A particle in a polyomino of 15 squares

A · · · · ·
B C D E · ·
F G H I J K
L M N · · O

A to O are unit squares. Bound the lowest eigenvalue λ of the continuum −∇² in the lettered region, with ψ = 0 on its walls. Then bound the probabilities of some well-occupied squares.

Bounds, including those on probabilities, are rounded outwards (lower ones down, upper ones up). Gaps and the probabilities' ranges come from the printed bounds.

Enlarging the region lowers λ, so the enclosing 6×4 box gives λ ≥ π²(1/36 + 1/16) ≥ 0.8910. Rounding it into a disc of the same area 15 also lowers it (Faber–Krahn), so λ ≥ 2.4048²π/15 ≥ 1.211. Along a wall-to-wall chord of length ℓ, the kinetic energy is at least π²/ℓ² per unit probability. Summed over the axis-parallel chords through a point, 1/ℓ² is 1/36 + 1/16 = 13/144 in F; 1/16 + 1/16 = 1/8 in B; 1/36 + 1/9 = 5/36 in G and H; 1/16 + 1/9 = 25/144 in C, D and L; 1/9 + 1/9 = 2/9 in M and N; 1/36 + 1/4 = 5/18 in I and K; and no less in A, E, J and O. So λ ≥ 13π²/144 ≥ 0.8910.

The inscribed 3×3 rectangle BCDFGHLMN gives λ ≤ 2π²/9 ≤ 2.194. A better trial state mixes the normalized ground states of two rectangles, each extended by zero: u₁ on BCDFGHLMN (3×3, level 2.194) and u₂ on BCDEFGHI (4×2, level 3.085). Where they overlap, (∫uᵢuⱼ, ∫∇uᵢ·∇uⱼ) is (0.722, 1.24) for u₁u₂. These are rounded to the safe side, and ψ = 10u₁ + 3u₂ has ∫ψ² ≥ 152.32 and ∫|∇ψ|² ≤ 321.565, so λ ≤ 2.112.

Hersch's method gives each shared edge its own number p, and adds p∫ψ² over that edge to the energy on one side and −p∫ψ² on the other, which changes nothing in total. Each square then separates into intervals with these Robin coefficients at their ends (∞ at walls), and λ is at least the lowest square's level. The table gives each interval's two coefficients and its ground state, with rounded constants and coordinates measured within the square, and adds up the exact levels, each rounded down.

square | x ends: ground state | y ends: ground state | level ≥
A | (∞, ∞): sin(πx) | (−2.84, ∞): sinh(2.82(1−y)) | 9.869 − 7.952 = 1.917
B | (∞, −0.48): sin(1.19x) | (−0.52, 2.84): sin(0.685(1−y) + 0.24) | 1.407 + 0.468 = 1.875
C | (0.48, 0.14): cos(0.752x − 0.57) | (−0.52, ∞): sin(1.14(1−y)) | 0.565 + 1.309 = 1.874
D | (−0.14, 0.78): cos(0.660x + 0.21) | (−0.47, ∞): sin(1.20(1−y)) | 0.435 + 1.431 = 1.866
E | (−0.78, ∞): sin(0.795(1−x)) | (−0.55, ∞): sin(1.11(1−y)) | 0.631 + 1.234 = 1.865
F | (∞, −0.71): sin(0.906x) | (0.63, 0.52): cos(1.02y − 0.55) | 0.821 + 1.045 = 1.866
G | (0.71, 0.22): cos(0.904x − 0.67) | (0.63, 0.52): cos(1.02y − 0.55) | 0.817 + 1.045 = 1.862
H | (−0.22, 1.34): sin(0.771(1−x) + 0.52) | (1.02, 0.47): cos(1.13y − 0.73) | 0.594 + 1.274 = 1.868
I | (−1.34, 2.82): sinh(1.26(1−x) + 0.48) | (∞, 0.55): sin(1.86y) | −1.588 + 3.454 = 1.866
J | (−2.82, 2.08): cosh(2.82(1−x) + 0.94) | (∞, ∞): sin(πy) | −7.970 + 9.869 = 1.899
K | (−2.08, ∞): sinh(2.01(1−x)) | (2.84, ∞): sin(2.43(1−y)) | −4.025 + 5.920 = 1.895
L | (∞, −0.7): sin(0.921x) | (∞, −0.63): sin(1.02y) | 0.847 + 1.031 = 1.878
M | (0.7, 0.25): cos(0.918x − 0.65) | (∞, −0.63): sin(1.02y) | 0.842 + 1.031 = 1.873
N | (−0.25, ∞): sin(1.39(1−x)) | (∞, −1.02): sinh(0.245y) | 1.941 − 0.061 = 1.880
O | (∞, ∞): sin(πx) | (∞, −2.84): sinh(2.82y) | 9.869 − 7.952 = 1.917

Hence λ ≥ 1.862, set by G. Subdividing tightens this. Each row below uses the optimal p on its grid for the lower bound, and Rayleigh–Ritz with piecewise biquadratic functions for the upper one. Graded parts grow as 1:3:5:… from both ends.

parts per side | numbers p | functions | lower | upper | gap/upper | time
1 | 19 | 39 | 1.868 | 1.941 | 3.8% | 9 ms
2 equal | 98 | 197 | 1.893 | 1.931 | 2.0% | 20 ms
4 equal | 436 | 873 | 1.910 | 1.928 | 0.93% | 40 ms
8 equal | 1832 | 3665 | 1.9187 | 1.9263 | 0.39% | 0.2 s
8 graded | 1832 | 3665 | 1.9217 | 1.9257 | 0.21% | 0.3 s
16 graded | 7504 | 15009 | 1.9244 | 1.9256 | 0.062% | 0.9 s

The certificate's 1.862 closes 91% of the gap between Faber–Krahn's 1.211 and the upper bound 1.9256.

Add a potential ±v where the ground state has probability P. As a trial state it gives λ(±v) ≤ λ ± vP, so with λ ≤ 1.9256, Hersch's lower bounds on λ(+v) and λ(−v) confine P.

place | v | λ(+v) ≥ | λ(−v) ≥ | proved range of P | best trial state
G | 0.2 | 1.9845 | 1.8609 | 29.4% to 32.4% | 30.9%
H | 0.2 | 1.9613 | 1.8839 | 17.8% to 20.9% | 19.3%
C | 0.5 | 1.9753 | 1.8661 | 9.9% to 11.9% | 10.9%
M | 0.5 | 1.9666 | 1.8751 | 8.2% to 10.1% | 9.1%